Diffusion coefficient of a lattice gas whose particles have two internal states

Each site of an infinite chain is empty (0) or holds one particle, in state X or Y. Strings of adjacent sites change at these rates:
X0 ⇌ 0X: 4 both ways
X ⇌ Y: 1/4 forward, 1/8 back
In equilibrium the sites are independent, and 0, X, Y have probabilities 1/2, 1/6, 1/3. Particles are conserved, so there is no gap: if nothing else is conserved, hydrodynamics predicts that a wave of small wave number k relaxes at the rate Dk². Bound the Green–Kubo coefficient D.

Bounds are rounded outwards (lower ones down, upper ones up). Percentages come from the printed bounds, and the one after “at least” is rounded down.

The density is 1/2, and the particle number's variance per site is χ = 1/4. By the Varadhan–Spohn formula, Dχ is the infimum of ΣPc(d + δG)². The sum is over the forward moves, of probability P, rate c and particle displacement d, and δG is the change in any weighted count G of local patterns. G = 0 gives Dχ ≤ (1/12)(4) = 1/3, so D ≤ 4/3.

Upper bounds. Let N count a pattern, with * for any site. Scaling one count optimally removes b²/A, where b = ΣPc·d·δG and A = ΣPc·δG². For G = N(XY) − N(YX), the flux Pc splits by (d, δG), apart from (0, 0), as (0, −1): 1/96, (0, 1): 1/96, (1, 0): 4/27, (1, 1): 4/27, (1, 2): 1/27. The distinct gains from a pattern of up to 3 sites that contains no 0, alone or less its mirror image:
G | b | A | D ≤
N(XY) | 1/9 | 55/432 | 0.9455
N(XXY) | 1/54 | 91/3888 | 1.275
N(XYY) | 1/27 | 43/972 | 1.210
N(XY) − N(YX) | 2/9 | 137/432 | 0.7105
N(XXY) − N(YXX) | 1/27 | 707/15552 | 1.213
N(XYY) − N(YYX) | 2/27 | 365/3888 | 1.100
Together, N(XY) − N(YX), N(X*Y) − N(Y*X) and N(XYY) − N(YYX) have A = [[1233,−576,411], [−576,1233,27], [411,27,365]]/3888 and b = (2/9, 0, 2/27). The weights −A⁻¹b = (−1.12, −0.536, 0.514) remove b·A⁻¹b, and give D ≤ 0.4881.

Lower bounds. Take other reversible rates a, of either sign, on the same moves, such that forward minus backward rates in a window equal h(window less its last site) − h(window less its first). Then ΣPa·δG = 0 for every G, and Cauchy–Schwarz gives Dχ ≥ (ΣPad)²/Σ(Pa²/c).
With each rule padded to 3 sites (an odd extra site goes on the right), take a = 3 for X00→0X0, 3 for X0X→0XX, 3 for X0Y→0XY, 2 for 0XX→0YX, 2 for 0XY→0YY, −2 for XX0→XY0, −2 for YX0→YY0, and otherwise 0. Then h = 3[X*] − 2[XX] − 2[XY] + [YX] + [YY], where brackets test a pattern. So Dχ ≥ (1/4)²/(73/48), and D ≥ 12/73.
With each rule padded to 4 sites (an odd extra site goes on the right), take a = 33 for 0X00→00X0, 33 for 0X0X→00XX, 33 for 0X0Y→00XY, 45 for XX00→X0X0, 45 for XX0X→X0XX, 45 for XX0Y→X0XY, 27 for YX00→Y0X0, 27 for YX0X→Y0XX, 27 for YX0Y→Y0XY, 12 for 0X0X→0Y0X, 14 for 0XX0→0YX0, 22 for 0XXX→0YXX, 22 for 0XXY→0YXY, 20 for 0XY0→0YY0, 22 for 0XYX→0YYX, 22 for 0XYY→0YYY, −26 for XX00→XY00, −14 for XX0X→XY0X, −26 for XX0Y→XY0Y, −8 for XXX0→XYX0, −2 for XXY0→XYY0, −20 for YX00→YY00, −8 for YX0X→YY0X, −20 for YX0Y→YY0Y, −8 for YXX0→YYX0, −2 for YXY0→YYY0, and otherwise 0. Then h = 33[*X*] − 12[X*X] − 14[XX*] + 4[XXX] − 8[XXY] + 13[XY*] + 10[XYX] − 2[XYY] + 6[Y*X] − 26[YX*] − 2[YXX] + 4[YXY] + 10[YY*] − 5[YYX] + [YYY]. So Dχ ≥ (11/4)²/(8101/48), and D ≥ 0.1792.

Optimizing over all patterns, or all such rates, within a window:
sites | independent choices of a | D ≥ | D ≤ | seconds
2 | 0 | none | 0.7105 | <0.01
3 | 2 | 0.1643 | 0.4880 | 0.01
4 | 5 | 0.1792 | 0.3922 | 0.05
5 | 17 | 0.2551 | 0.3533 | 0.5
6 | 50 | 0.2657 | – | 0.6

So 0.2657 ≤ D ≤ 0.3533, a width of 25% of the upper bound. The uncorrelated estimate G = 0 is too high by at least 277%. With the same rates at other densities (a on 5 sites, G on 4):
density | bound from G = 0 | D ≥ | D ≤
1/10 | 1.334 | 0.7566 | 1.018
1/4 | 1.334 | 0.4476 | 0.6986
3/4 | 1.334 | 0.1707 | 0.2305
9/10 | 1.334 | 0.1395 | 0.1718